Handy–Bessis bounds for a superconducting island with Josephson energy 12 sin 2φ − 25 cos 3φ

A superconducting island has H = 4n² + V in units of its charging energy e²/2C, with V = 12 sin 2φ − 25 cos 3φ. The phase φ has period 2π, and n = −i d/dφ counts Cooper pairs, with no cut-off. V has a local minimum of −35.7 at φ ≈ 2.14; a local minimum of −26.3 at φ ≈ −0.106; a local minimum of −15.0 at φ ≈ −2.03; a local maximum of 15.0 at φ ≈ −1.11; a local maximum of 26.3 at φ ≈ −3.04; a local maximum of 35.7 at φ ≈ 1.00. Bound the lowest level, E₀.

Bounds, including derived ones, are rounded outwards (lower ones down, upper ones up). Widths come from the printed numbers.

The lowest state has no node, so cₜ = ∫ψ cos tφ dφ and sₜ = ∫ψ sin tφ dφ are the moments of a positive measure. For a test function h, (H − E)h = R with
  R = −4h″ + (12 sin 2φ − 25 cos 3φ − E)h.
At E = E₀, ∫Rψ dφ = 0. Taking h = cos tφ and sin tφ gives
  −12.5cₜ₊₃ + [4t² − E]cₜ − 12.5cₜ₋₃ + 6sₜ₊₂ − 6sₜ₋₂ = 0
  −6cₜ₊₂ + 6cₜ₋₂ − 12.5sₜ₊₃ + [4t² − E]sₜ − 12.5sₜ₋₃ = 0
With c₀ = 1, in terms of E, c₁, s₁, c₂, s₂ and s₃,
  c₃ = −0.04E + 0.48s₂
  s₄ = (12E + 300c₁ + 200s₁ − 50Es₁ + 481s₂)/625
  c₄ = 0.32c₁ − 0.08Ec₁ + 0.48s₁ − c₂ + 0.48s₃
  s₅ = (300 − 96c₁ + 24Ec₁ + 481s₁ + 300c₂ + 800s₂ − 50Es₂ − 144s₃)/625
  c₅ = (144E − 12025c₁ + 2400s₁ − 600Es₁ + 20000c₂ − 1250Ec₂ + 5772s₂)/15625

Their Toeplitz matrix must be positive. Where that fails, some h has R > 0, which the integral above forbids at E₀. At E = −24,
  h = 8.4 + 6 cos φ − 6 sin φ − 3 sin 2φ + cos 3φ
  h″ = −6 cos φ + 6 sin φ + 12 sin 2φ − 9 cos 3φ
  R = 171.1 + 132 cos φ − 175.5 sin φ − 75 cos 2φ − 94.2 sin 2φ − 114 cos 3φ + 36 sin 3φ − 57 cos 4φ + 75 sin 4φ + 43.5 sin 5φ − 12.5 cos 6φ
R is positive, with minimum 1.3 at φ ≈ 2.12. As h > 0 too, the local energy E + R/h exceeds E, and E₀ > −24 (Barta).
The table has the best bounds found as more moments are used, each with an exactly checked h. Diagonalization guides the search for E. The interval's width is relative to the first excitation energy, E₁ − E₀ ≈ 7.00.

moments up to | matrix size | E₀ | width | seconds
harmonic 4 | 5 | [−33.9, 26.0] | 8.6 | 0.03
harmonic 6 | 7 | [−21.2, 0.9] | 3.2 | 0.02
harmonic 8 | 9 | [−17.1, −4.8] | 1.8 | 0.04
harmonic 10 | 11 | [−15.5, −14.38] | 0.16 | 0.07
harmonic 12 | 13 | [−14.96, −14.81] | 0.021 | 0.09
harmonic 14 | 15 | [−14.893, −14.878] | 0.0021 | 0.1
harmonic 16 | 17 | [−14.8863, −14.8852] | 1.6×10⁻⁴ | 0.2
harmonic 20 | 21 | [−14.8857493, −14.8857453] | 5.7×10⁻⁷ | 0.3
harmonic 24 | 25 | [−14.88574732, −14.88574730] | 2.9×10⁻⁹ | 0.5

E₀ is concave in the coefficient of sin 2φ in V, with slope ⟨sin 2φ⟩. The same method gives E₀ ≥ −14.3737993 at 11.3 and E₀ ≥ −15.4000262 at 12.7. The chords to E₀ ≤ −14.88574730 at 12 put ⟨sin 2φ⟩ in [−0.7347, −0.7313], and diagonalization gives −0.7330.

Perturbation theory about the free island multiplies its lowest state by 1 + h₁ + h₂ + …, with
  h₁ = (−27 sin 2φ + 25 cos 3φ)/36
  h₂ = (35100 sin φ − 729 cos 4φ − 1404 sin 5φ + 625 cos 6φ)/10368
Its energy term vanishes at orders 3 and 5. Its partial sums, of the terms as rounded, compare with the best bounds on E₀ as follows.

order | energy term | sum | (sum − nearer bound)/(E₁ − E₀)
0 and 1 | 0 | 0 | 2.1
2 | −949/72 ≈ −13.18 | −13.18 | 0.24
4 | ≈ −17.37 | −30.55 | −2.2
6 | ≈ −25.14 | −55.69 | −5.8

Let E* be the lowest level for V = 12 sin 2φ − 12.5 cos 3φ. With test functions h,
  R = −4h″ + (12 sin 2φ − 12.5 cos 3φ − E)h
  −6.25cₜ₊₃ + [4t² − E]cₜ − 6.25cₜ₋₃ + 6sₜ₊₂ − 6sₜ₋₂ = 0
  −6cₜ₊₂ + 6cₜ₋₂ − 6.25sₜ₊₃ + [4t² − E]sₜ − 6.25sₜ₋₃ = 0
  c₃ = −0.08E + 0.96s₂
  s₄ = (48E + 600c₁ + 400s₁ − 100Es₁ + 49s₂)/625
  c₄ = 0.64c₁ − 0.16Ec₁ + 0.96s₁ − c₂ + 0.96s₃
At E = −14,
  h = 10 + 6 cos φ − 6 sin φ − 4 sin 2φ + cos 3φ
  h″ = −6 cos φ + 6 sin φ + 16 sin 2φ − 9 cos 3φ
  R = 109.75 + 72 cos φ − 103 sin φ − 37.5 cos 2φ − 37.5 sin 2φ − 39 cos 3φ + 36 sin 3φ − 13.5 cos 4φ + 37.5 sin 4φ + 31 sin 5φ − 6.25 cos 6φ
R is positive, with minimum 1.8 at φ ≈ 2.16. Also h > 0, so E* > −14.
Moments up to harmonic 24 put E* in [−8.00761519, −8.00761518], and E* − E₀ in [6.87813211, 6.87813214].